N-representability conditions beyond T1 and T2: 6 electrons in 6 orbitals of the molecule C=NC(=C)C with its C3–C4 bond stretched to 2.80 Å

The molecule C₄H₇N (SMILES C=NC(=C)C, with its heavy atoms numbered from the left), with its C3–C4 bond stretched from 1.33 to 2.80 Å. Bond lengths in Å: C1–N 1.25. We keep 6 electrons in 6 atom-centred combinations of RHF/6-31G orbitals, and freeze the other 32. They are 1 = sp(C3), 2 = p(C1), 3 = p(N), 4 = p(C4), 5 = p(C3), 6 = p′(C4).

H = Σ h_pq E_pq + ½ Σ (pq|rs)(E_pq E_rs − δ_qr E_ps), where E_pq = a_p†a_q + b_p†b_q, and a and b annihilate up and down electrons. Our bounds are for this finite model, defined by these rounded integrals, with h_pq = h_qp, (pq|rs) = (qp|rs) = (rs|pq) and all others zero. Repulsion integrals under 2 were replaced by their mean field. All energies are in millihartree.
h11 = −2041, h22 = −1410, h33 = −1751, h44 = −1539, h55 = −1754, h66 = −1669, h12 = 4, h13 = −72, h14 = −14, h15 = −13, h16 = 66, h23 = −160, h25 = 5, h26 = −2, h34 = 3, h35 = −75, h36 = −7, h45 = −5, h46 = 35
(11|11) = 675, (11|22) = 207, (11|33) = 296, (11|44) = 222, (11|55) = 541, (11|66) = 262, (22|22) = 608, (22|33) = 354, (22|44) = 129, (22|55) = 221, (22|66) = 139, (33|33) = 746, (33|44) = 140, (33|55) = 351, (33|66) = 154, (44|44) = 545, (44|55) = 180, (44|66) = 518, (55|55) = 592, (55|66) = 205, (66|66) = 636
(13|13) = 2, (15|15) = 71, (16|16) = 4, (23|23) = 6, (35|35) = 5, (46|46) = 34
(11|12) = 3, (11|13) = −3, (11|15) = 2, (11|16) = 2, (11|26) = 2, (11|35) = −6, (11|45) = −4, (11|46) = −10, (22|12) = 4, (22|15) = −6, (22|23) = −9, (33|12) = 4, (33|13) = −5, (33|15) = 7, (33|16) = 2, (33|23) = −16, (33|25) = −5, (33|26) = 2, (33|35) = −8, (33|45) = −4, (33|46) = −4, (33|56) = −5, (44|15) = 3, (44|16) = 13, (44|26) = −3, (44|45) = −2, (44|46) = −7, (55|12) = 2, (55|15) = 8, (55|16) = 5, (55|23) = −4, (55|26) = 2, (55|35) = −6, (55|45) = −7, (55|46) = −6, (66|16) = 14, (66|26) = −3, (66|36) = −2, (66|46) = −7, (66|56) = 2
(13|15) = −2, (15|25) = −3, (15|46) = −4

We want a narrow window on the energy E of the lowest singlet. What should we reach for if even the three-index conditions T1 and T2 aren't enough? The variational 2-RDM (two-electron reduced density matrix) lower bound, or bootstrap, is a semidefinite program. Its unknowns are the one- and two-body moments (expectation values), and it minimizes ⟨H⟩ under conditions that the true state meets. The moments that it finds, the minimizer, need not be those of any state. They can be taken real, and averaged over spin rotations. We start with the sum rules ⟨N⟩ = 6, ⟨E_pq N⟩ = 6⟨E_pq⟩ and ⟨S²⟩ = 0, and with ⟨O†O⟩ ≥ 0 for every O that removes two electrons (the P condition), adds two (Q) or moves one (G). Once we have added the three-index conditions, we set a target for the gap. At each step we try several further conditions, and keep the cheapest that meets the target, or else the cheapest that gains at least three quarters as much as the best.

For orbital 1, say, α1 = a1†a1, β1 = b1†b1, α1′ = 1 − α1, n1 = E11, q1 = n1 − 1, S1 is its spin, and s1 projects on single occupation. A configuration lists the number of electrons in each orbital. The upper bound comes from a trial state, here the lowest singlet eigenvector, at −6675.459. Its main configurations, with their weights rounded down, are 111111 43.9%, 102111 10.5%, 211200 8.5%, 120111 7.3%, 211110 4.9%, 202200 2.6%. Numbers are computed in floating point unless they are called proved. Proved bounds are rounded outwards. Unproved energies and gains can be off by 1 in their last digit, as we round them so that they add up. Working uses the printed numbers, an expectation value given without working uses the unrounded moments, and a 0 may be a small number rounded.

P, Q and G give −6694.002, which leaves a gap of 18.543. We show a few of the moments, rounded, in units of 10⁻³. We mostly pick ones that differ a lot from the trial state's, or that a test below depends on.
moment | meaning | trial state | minimizer
q1 | excess electrons in sp(C3) | 216 | 304
q5 | excess electrons in p(C3) | −205 | −296
s5 | p(C3) singly occupied | 752 | 672
q4q6 | excess electrons in p(C4) times excess electrons in p′(C4) | −151 | −202
E53 | an electron from p(N) to p(C3) | 262 | 294
E51² | a pair from sp(C3) to p(C3) | −50 | −87
E61q4 | an electron from sp(C3) to p′(C4), times excess electrons in p(C4) | −92 | −230
Against the trial state, the minimizer changes the terms of H that move no electrons by −17.62. Among the others, it saves most on moving an electron from p(N) to p(C3) (−5.63), then a pair from sp(C3) to p(C3) (−2.67).

Erdahl's T1 condition is ⟨O†O + OO†⟩ ≥ 0 for any sum O of products of three annihilators. The three-body terms cancel. T2 is like T1, but for products of a creator followed by two annihilators. The negative eigenvalues of the whole T1 matrix, over spin orbitals, add up to −1011 in those units, with most weight on products of the orbitals 446 (7%), 235 (7%), 156 (6%) and 146 (5%). Those of T2 add up to −4231, led by 4†15 (4%), 5†46 (3%), 6†45 (3%) and 4†16 (3%).

To find the numbered tests, we scan thousands of simple inequalities at the minimizer, and pick a few that it breaks, favouring short ones with a large estimated gain.

(1) This tests the amplitude for moving an electron from sp(C3) to p′(C4) with the T1 operators u = a4b4a6 and v = a1a4b4, writing (u,v) for ⟨u†v + vu†⟩.
(u,u) = ⟨α4β4α6 + α4′β4′α6′⟩ = ⟨1 − α4 − β4 − α6 + α4β4 + α4α6 + β4α6⟩ = 1000 − 599 − 599 − 395 + 217 + 240 + 152 = 16
(v,v) = ⟨α1α4β4 + α1′α4′β4′⟩ = ⟨1 − α1 − α4 − β4 + α1α4 + α1β4 + α4β4⟩ = 1000 − 652 − 599 − 599 + 356 + 487 + 217 = 210
(u,v) = ⟨−a6†a1 + a6†a1α4 + a6†a1β4⟩ = −(−296) + (−224) + (−187) = −115
For O = 3u + v, (O,O) = 9(16) + 210 + 6(−115) = −336, which is impossible. The trial state gives 44.

T2′ extends T2 by letting each of its two squares add its own single annihilators, on any of the same orbitals, to O.
Adding all of T1, which costs 2695, leaves 3.522. Adding all of T2′ as well, which costs 30201, leaves 0.993.

Step 1. Together they give −6676.452, which leaves a gap of 0.993. We set a target of 0.07. The unit is now 10⁻⁴.
moment | meaning | trial state | minimizer
q5 | excess electrons in p(C3) | −2050 | −2140
s5 | p(C3) singly occupied | 7521 | 7420
S1·S4 | spin correlation of sp(C3) and p(C4) | −2326 | −2269
E31 | an electron from sp(C3) to p(N) | 1951 | 1977
E53 | an electron from p(N) to p(C3) | 2615 | 2650
Against the trial state, the minimizer changes the terms of H that move no electrons by −0.75. Among the others, it saves most on moving an electron from p(N) to p(C3) (−0.58), then an electron from sp(C3) to p(N) (−0.42), then a pair from sp(C3) to p(C3) (−0.33).

We can ask that a few orbitals have a positive reduced density matrix, with only the electron numbers and spins that the other orbitals can complete. Its higher moments are new unknowns, shared with any other condition on those orbitals. Three-positivity is ⟨O†O⟩ ≥ 0 for every O with terms of degree one and three, with the three-body moments as new unknowns.
A condition's cost is its number of Lagrange multipliers: one for an equation or inequality, and r(r + 1)/2 for each spin block with r rows, which makes 2034 for P, Q and G. Its least eigenvalue is that of its matrix at the current minimizer, in the moments' units, with a row for each distinct product of operators. Its gain is the rise in the bound when we add it and solve again. A density matrix has a row for each allowed state. Higher moments are chosen to make the least eigenvalue as large as possible, even where kept conditions share them.
To search for good orbitals for a type and size of condition, we find its least eigenvalue on up to 20 sets, and try those where it is lowest.
condition | cost | least eigenvalue | gain
density matrix of {1,2,3} | 105 | −0.09 | 0.009
density matrix of {1,2,3,5} | 860 | −0.24 | 0.241
density matrix of {1,3,5,6} | 860 | −0.16 | 0.093
density matrix of {1,4,5,6} | 860 | −0.26 | 0.183
density matrices of all triples | 2100 | −0.09 | 0.015
three-positivity on {1,2,3,5} | 5732 | −3.4 | 0.101
three-positivity on {1,2,4,5,6} | 21330 | −7.6 | 0.313
three-positivity on {1,3,4,5,6} | 21330 | −9.1 | 0.486
We keep three-positivity on {1,3,4,5,6}, and the gap falls to 0.507.

Step 2.
moment | meaning | trial state | minimizer
q1 | excess electrons in sp(C3) | 2156 | 2206
q5 | excess electrons in p(C3) | −2050 | −2108
s5 | p(C3) singly occupied | 7521 | 7466
E31 | an electron from sp(C3) to p(N) | 1951 | 1970
E53 | an electron from p(N) to p(C3) | 2615 | 2638

The Brillouin conditions are ⟨[H, E_pq]⟩ = 0, which holds in any eigenstate.
condition | cost | least eigenvalue | gain
Brillouin conditions | 15 | – | 0.005
density matrix of {2,3,5} | 105 | −0.23 | 0.022
density matrix of {1,2,3,5} | 860 | −0.18 | 0.206
density matrix of {2,3,4,5} | 860 | −0.14 | 0.060
density matrix of {2,3,5,6} | 860 | −0.14 | 0.069
three-positivity on {1,2,3,5} | 5732 | −5.0 | 0.102
three-positivity on {1,2,3,4,5} | 21330 | −6.8 | 0.218
three-positivity on {1,2,3,5,6} | 21330 | −6.9 | 0.241
three-positivity on {1,2,4,5,6} | 21330 | −0.54 | 0.026
The last addition has cut the gain of three-positivity on {1,2,4,5,6} from 0.313 to 0.026. We keep the density matrix of {1,2,3,5}, and the gap falls to 0.301.

Step 3.
moment | meaning | trial state | minimizer
S2·S4 | spin correlation of p(C1) and p(C4) | −1155 | −1166
S2·S6 | spin correlation of p(C1) and p′(C4) | −451 | −442
S3·S6 | spin correlation of p(N) and p′(C4) | 191 | 184
E31 | an electron from sp(C3) to p(N) | 1951 | 1959
E53 | an electron from p(N) to p(C3) | 2615 | 2627

condition | cost | least eigenvalue | gain
density matrix of {2,3,6} | 105 | 0.06 | 0.000
density matrix of {1,2,3,4} | 860 | 0.01 | 0.012
density matrix of {1,2,4,6} | 860 | −0.01 | 0.013
density matrix of {2,3,5,6} | 860 | 0.01 | 0.011
three-positivity on {2,3,5,6} | 5732 | 0.42 | 0.001
three-positivity on {1,2,3,4,5} | 21330 | −0.81 | 0.085
three-positivity on {1,2,3,5,6} | 21330 | −0.68 | 0.090
We keep three-positivity on {1,2,3,5,6}, and the gap falls to 0.211.

We stop here, as the program now has too many unknowns.

These three additions cost 43520, and fall short of the target. Leaving out each addition in turn would lose 0.278, 0.055 and 0.090. With our additions but without T2′, the gap would be 0.289.

For the conditions that we kept, the Lagrange multipliers write H as a constant plus terms with nonnegative expectation values (a sum-of-squares certificate, too long to print). Rounding them and the trial state, checking in exact arithmetic and rounding the result outwards proves −6675.671 ≤ E ≤ −6675.458.
Evaluating the certificate in the trial state shows where the remaining gap is, rounded so as to add up: 0.006 in G, 0.063 in all of T2′, 0.100 in three-positivity on {1,3,4,5,6}, 0.008 in the density matrix of {1,2,3,5} and 0.034 in three-positivity on {1,2,3,5,6}. The other conditions have under 0.001 each.